Weighted clusters for the mixed-spin (1/2, 1) XXZ model on a modulated kagome lattice, J = (0.2, −1, 0.5), Δ = 0.5

Spins 1/2 (A and B sites) and 1 (C sites) sit on an infinite kagome lattice with a periodic pattern of couplings. Its 2D cell has six sites (A1, A2, B1, B2, C1, C2), and B1(0,−1) is B1 shifted by (0,−1) cells. Each cell's twelve bonds form three symmetry classes:
class 1, J₁ = 0.2: A1–B1, A1–B2, A2–B1(0,−1), A2–B2 (making chains)
class 2, J₂ = −1: A1–C1, A1–C2, A2–C1(1,−1), A2–C2(1,0) (making chains)
class 3, J₃ = 0.5: B1–C1, B1–C1(1,0), B2–C2, B2–C2(1,0) (making chains)
H = Σ J (SˣᵢSˣⱼ + SʸᵢSʸⱼ + Δ SᶻᵢSᶻⱼ) counts each bond once, with Δ = 0.5 and ħ = 1. Bound the ground-state energy per site, e.

Bounds are rounded outwards (lower ones down, upper ones up), and the levels in the term-by-term sum down. Gaps and percentages come from the printed numbers.

Let t₁, t₂, t₃ be the means of ⟨SˣSˣ + SʸSʸ⟩ over each class and z₁, z₂, z₃ those of ⟨SᶻSᶻ⟩ over each class. Then e = (2/15)t₁ − (2/3)t₂ + (1/3)t₃ + (1/15)z₁ − (1/3)z₂ + (1/6)z₃. One bond splits by its total Sᶻ, with levels −0.125, 0.075, 0.025 in class 1; 0.125 ± √0.515625, −0.25 in class 2; −0.0625 ± √(33/256), 0.125 in class 3. Term by term, e ≥ −(2/3) × 0.125 − (2/3) × 0.5931 − (2/3) × 0.4216 = −0.7598.

Any state bounds e from above. These repeat a unit along the given cell vectors, perhaps with commuting or disjoint gates on top, so that interval arithmetic can evaluate them on the infinite lattice.
optimized unit | repeated by | e ≤
six unentangled spins | (1,0) (0,1) | −0.5333
six spins with 12 commuting gates exp(−iθSᶻSᶻ), one a bond, in local axes | (1,0) (0,1) | −0.5654
one 12-site cluster | (2,0) (0,1) | −0.5603
one 12-site cluster joined by one 4-site, two 3-site and one 2-site gate | (1,0) (0,2) | −0.5699

For Anderson's cluster bound, spread one cell's total couplings, 0.8 for t₁, −4 for t₂, 2 for t₃, 0.4 for z₁, −2 for z₂ and 1 for z₃, over the matching terms in a cluster, to make an operator W. Averaged over its symmetry copies, ⟨W⟩ = 6e in the ground state, so e ≥ λ/6 for its lowest eigenvalue λ. The weights can be tuned, and other terms added with weights that cancel over equivalent places, since neither changes that average. These are six of 50 clusters tried with tuned weights, each the best trade-off of bound and simplicity in its size range, except V, picked as a weaker contrast:
I, C1 with its four neighbours: C1, B1, B1(−1,0), A1, A2(−1,1)
II, C1 with its four neighbours and two further sites: C1, B1, B1(−1,0), A1, A2(−1,1), A1(−1,0), A2(0,1)
III, a triangle with five of its six neighbours: A1, B1, C1, B1(−1,0), A2(−1,1), C1(1,0), A2(0,1), B2
IV, a triangle with its six neighbours and one further site: A1, B1, C1, B2, C2, B1(−1,0), A2(−1,1), C1(1,0), A2(0,1), A2(−1,0)
V, a hexagon with two of its six neighbours and two further sites: A1, B1, C1(1,0), A1(1,0), C2(1,0), B2, A2, A2(0,1), B1(0,−1), B2(0,1)
VI, a triangle with its six neighbours and three further sites: A1, B1, C1, B2, C2, B1(−1,0), A2(−1,1), C1(1,0), A2(0,1), B2(−1,0), A1(−1,0), A2(−1,0)

The table has certified lower bounds on e, with the number of free weights in brackets. The gap is from a row's best bound to the best trial state's energy, relative to that energy's magnitude, 0.5699.
cluster | sites | bonds by class | equal weights | tuned weights | added one- and two-site terms | added three-site terms | gap | seconds
I | 5 | 2+2+2 | −0.6386 | none free | none free | none free | 12% | <0.1
II | 7 | 4+2+2 | −0.6232 | −0.6136 (2) | none free | none free | 7.7% | 0.4
III | 8 | 4+3+3 | −0.6176 | −0.6027 (14) | −0.6019 (19) | −0.6018 (35) | 5.6% | 1
IV | 10 | 4+5+4 | −0.6112 | −0.5904 (20) | −0.5891 (40) | −0.5891 (88) | 3.4% | 16
V | 10 | 6+4+2 | −0.6300 | −0.6225 (6) | −0.6220 (10) | none free | 9.1% | 0.9
VI | 12 | 7+5+5 | −0.6056 | −0.5876 (28) | −0.5851 (74) | not run | 2.7% | 61
On VI, tuned weights close 50% of the gap from −0.6056 and added one- and two-site terms 7.0%. The 8 sites of III beat the 10 of V by 0.0202.

Number the sites of II from 1 to 7. Each row's terms share its weight evenly.
for | terms | equal weight | mean in a ground state of that W | tuned weight
t₁ | 2–4, 3–5 | 0.4 | −0.295 | −2.4
t₁ | 2–7, 3–6 | 0.4 | −0.190 | 3.2
t₂ | 1–4, 1–5 | −4 | 0.591 | −4
t₃ | 1–2, 1–3 | 2 | −0.614 | 2
z₁ | 2–4, 3–5 | 0.2 | −0.048 | 3.2
z₁ | 2–7, 3–6 | 0.2 | −0.030 | −2.8
z₂ | 1–4, 1–5 | −2 | −0.099 | −2
z₃ | 1–2, 1–3 | 1 | −0.136 | 1
Equal weights let t₁ be −0.295 on 2–4 but −0.190 on the equivalent 2–7. Tuning gives these two terms the weights −1.2 and 1.6, and both means become −0.282 in a mixture of the tuned W's lowest states. For total Sᶻ = 0, 1, 2, 3, 4, W's lowest levels are −3.6825, −3.6686, −3.2395, −2.1555, −0.4000. With these rounded weights, interval Cholesky factorization proves W ≥ −3.6826, so e ≥ −0.6138. The table's −0.6136 comes from a separate certificate, with the weights tuned to seven decimals.

The best lower bound is the table's entry for VI with added one- and two-site terms, whose certificate isn't printed. So −0.5851 ≤ e ≤ −0.5699, which is 0.0366 to 0.0518 below the unentangled state's −0.5333. Quantum Monte Carlo on 960 sites at temperature 1/20 gives an uncertified −0.5730 ± 0.0002, 80% of the way from the lower bound to the upper.
uncertified mean | optimum of cluster VI | best trial state | difference × coefficient in e
t₁ | −0.2566 | −0.2488 | 0.0010
t₂ | 0.5485 | 0.5334 | 0.0101
t₃ | −0.5671 | −0.5493 | 0.0059
z₁ | −0.0198 | −0.0158 | 0.0003
z₂ | −0.0623 | −0.0520 | −0.0034
z₃ | −0.0934 | −0.0864 | 0.0012
The last column adds up to 0.0151, which differs from cluster VI's gap of 0.0152 owing to rounding.

Retuning cluster IV, without added terms, at other values of Δ gives these bounds, beside some of its uncertified means:
Δ | e ≥ | z₁ | z₂ | z₃
−0.1 | −0.6068 | −0.01 | −0.11 | −0.08
0.1 | −0.5992 | −0.01 | −0.09 | −0.08
0.3 | −0.5937 | −0.02 | −0.08 | −0.09
0.7 | −0.5896 | −0.03 | −0.05 | −0.11
0.9 | −0.5919 | −0.03 | −0.03 | −0.12
1.3 | −0.7323 | −0.22 | 0.47 | −0.45
Used as a trial state at another Δ, the original ground state has energy e + ((2/15)z₁ − (2/3)z₂ + (1/3)z₃)(Δ − 0.5), which can't be below that row's bound. Since e ≤ −0.5699, Δ = 0.9 gives (2/15)z₁ − (2/3)z₂ + (1/3)z₃ ≥ (−0.5919 + 0.5699)/0.4 ≥ −0.055 and Δ = −0.1 gives (2/15)z₁ − (2/3)z₂ + (1/3)z₃ ≤ (−0.6068 + 0.5699)/(−0.6) ≤ 0.062.